How much charge puts NLi⁹⁺'s 2pπ level at −12.5?

An electron in ℝ³ has H = −½Δ − λ(7/r_A + 3/r_B) in atomic units, with A and B fixed 0.3 apart. 2pπ is the lowest level with axial angular momentum 1. We enclose the coupling λ at which its energy is −12.5.

Bounds are rounded outwards (lower ones down, upper ones up), and the denominator ⟨P·WP⟩ is rounded down. Gaps come from the printed bounds.

Put ξ = (r_A+r_B)/0.3, η = (r_B−r_A)/0.3 and ψ = (x+iy)e^(−0.75ξ)P(ξ,η), with AB along z. Times 2r_Ar_B, the equation becomes LP = λWP, with W = 3ξ + 1.2η ≥ 1.8 and
LP = −(ξ²−1)(P_ξξ − 1.5P_ξ) − 4ξ(P_ξ − 0.75P) − (1−η²)(P_ηη − 0.5625P) + 4ηP_η.
L is symmetric for the weight [(ξ²−1)(1−η²)]e^(−1.5ξ), under which ξ and η are independent, with ⟨ξ⟩ = 13/5, ⟨ξ²⟩ = 119/15, ⟨ξ³⟩ = 1277/45, ⟨ξ⁴⟩ = 5309/45, ⟨η²⟩ = 1/5, ⟨η⁴⟩ = 3/35, ⟨η⁶⟩ = 1/21 and ⟨η⁸⟩ = 1/33.

λ is the lowest eigenvalue of this problem, and Temple's bound needs a floor ρ under the second. The values of 1/λ are the eigenvalues of the attraction relative to −½Δ + 12.5. For one charge Z they are (1/5)Z times 1/2 (once), 1/3, 1/4, …, from hydrogen's levels at m = 1. By Weyl's inequality, the sum's second is at most A's second plus B's first. So 1/λ₂ ≤ (7/5)(1/3) + (3/5)(1/2), and ρ = 30/23 will do. Adding the two top ones already gives λ ≥ 1.

L acts as
L(1) = 0.5625 + 3ξ − 0.5625η²,
L(η) = 4.5625η + 3ξη − 0.5625η³,
L(η²) = −2 + 10.5625η² + 3ξη² − 0.5625η⁴,
L(ξ) = −1.5 − 3.4375ξ + 4.5ξ² − 0.5625ξη²,
so P = 36 + ξ + 12η + 3η² has LP = 12.75 + 104.5625ξ + 54.75η + 4.5ξ² + 36ξη + 11.4375η² + 8.4375ξη² − 6.75η³ − 1.6875η⁴ and WP = 108ξ + 43.2η + 3ξ² + 37.2ξη + 14.4η² + 9ξη² + 3.6η³.
Then ⟨P·LP⟩/⟨P·WP⟩ ≈ 13325.31/12733.45, the mean, is between 1.04648 and 1.04649, so λ ≤ 1.04649. The residual f = LP − 1.05WP is
12.75 − 8.8375ξ + 9.39η + 1.35ξ² − 3.06ξη − 3.6825η² − 1.0125ξη² − 10.53η³ − 1.6875η⁴.
Averaged over η, f² is about 147.90 − 220.11ξ + 115.69ξ² − 24.408ξ³ + 1.8225ξ⁴, and its exact coefficients give ⟨f²⟩ ≤ 15.8. The variance is at most ⟨f²/W⟩/⟨P·WP⟩, and W ≥ 1.8 puts that under 15.8/(1.8×12733.45) ≤ 0.000690. Temple's bound, mean − variance/(ρ − mean), is λ ≥ 1.04648 − 0.000690/(30/23 − 1.04649) ≥ 1.0438.

Goerisch's device recovers what W ≥ 1.8 wastes: for any polynomial w, ⟨f²/W⟩ ≤ 2⟨fw⟩ − ⟨Ww²⟩ + ⟨(f−Ww)²⟩/1.8. From 8.78 at w = 0, the best w of degrees (0,1) in ξ and η gives 6.52 (λ ≥ 1.04449), (1,2) gives 3.93 (λ ≥ 1.04528), (1,4) gives 3.54 (λ ≥ 1.04540), (2,6) gives 2.10 (λ ≥ 1.04584) and (4,8) gives 1.61 (λ ≥ 1.04598).

At w = 0, dropping any term but the 36 from 36 + ξ + 12η + 3η² leaves [0.960, 1.057] without 12η, [1.034, 1.047] without 3η² and [1.0390, 1.0470] without ξ.

Lehmann's method maximizes Temple's bound over all P of given degrees in ξ and η, still with ρ = 30/23. The small w has the same degrees as P, and the large w, which the gap refers to, one more in ξ and two more in η. Each row raises whichever degree turns out to help more.
degrees | λ ≥ (small w) | λ ≥ (large w) | λ ≤ | gap/λ | time
(0,0) | 0.954 | 1.025 | 1.058 | 3.2% | 3 ms
(0,1) | 1.0320 | 1.0420 | 1.0475 | 0.53% | 6 ms
(0,2) | 1.0414 | 1.0446 | 1.0470 | 0.23% | 8 ms
(1,2) | 1.04541 | 1.04597 | 1.04642 | 0.043% | 20 ms
(2,2) | 1.04597 | 1.04622 | 1.04638 | 0.015% | 40 ms
(2,3) | 1.046196 | 1.046283 | 1.046369 | 0.0082% | 60 ms
(3,3) | 1.046316 | 1.046339 | 1.046364 | 0.0024% | 0.1 s
(4,3) | 1.0463464 | 1.0463550 | 1.0463632 | 0.00078% | 0.2 s
(5,3) | 1.0463550 | 1.0463595 | 1.0463630 | 0.00033% | 0.3 s

By scaling, charges 7 and 3 at the distance 0.3λ have the energy (−12.5)/λ². By the virial theorem, distance times energy falls as they part, so NLi⁹⁺ at 0.3 has 2pπ above (−12.5)/1.046359 ≥ −11.95.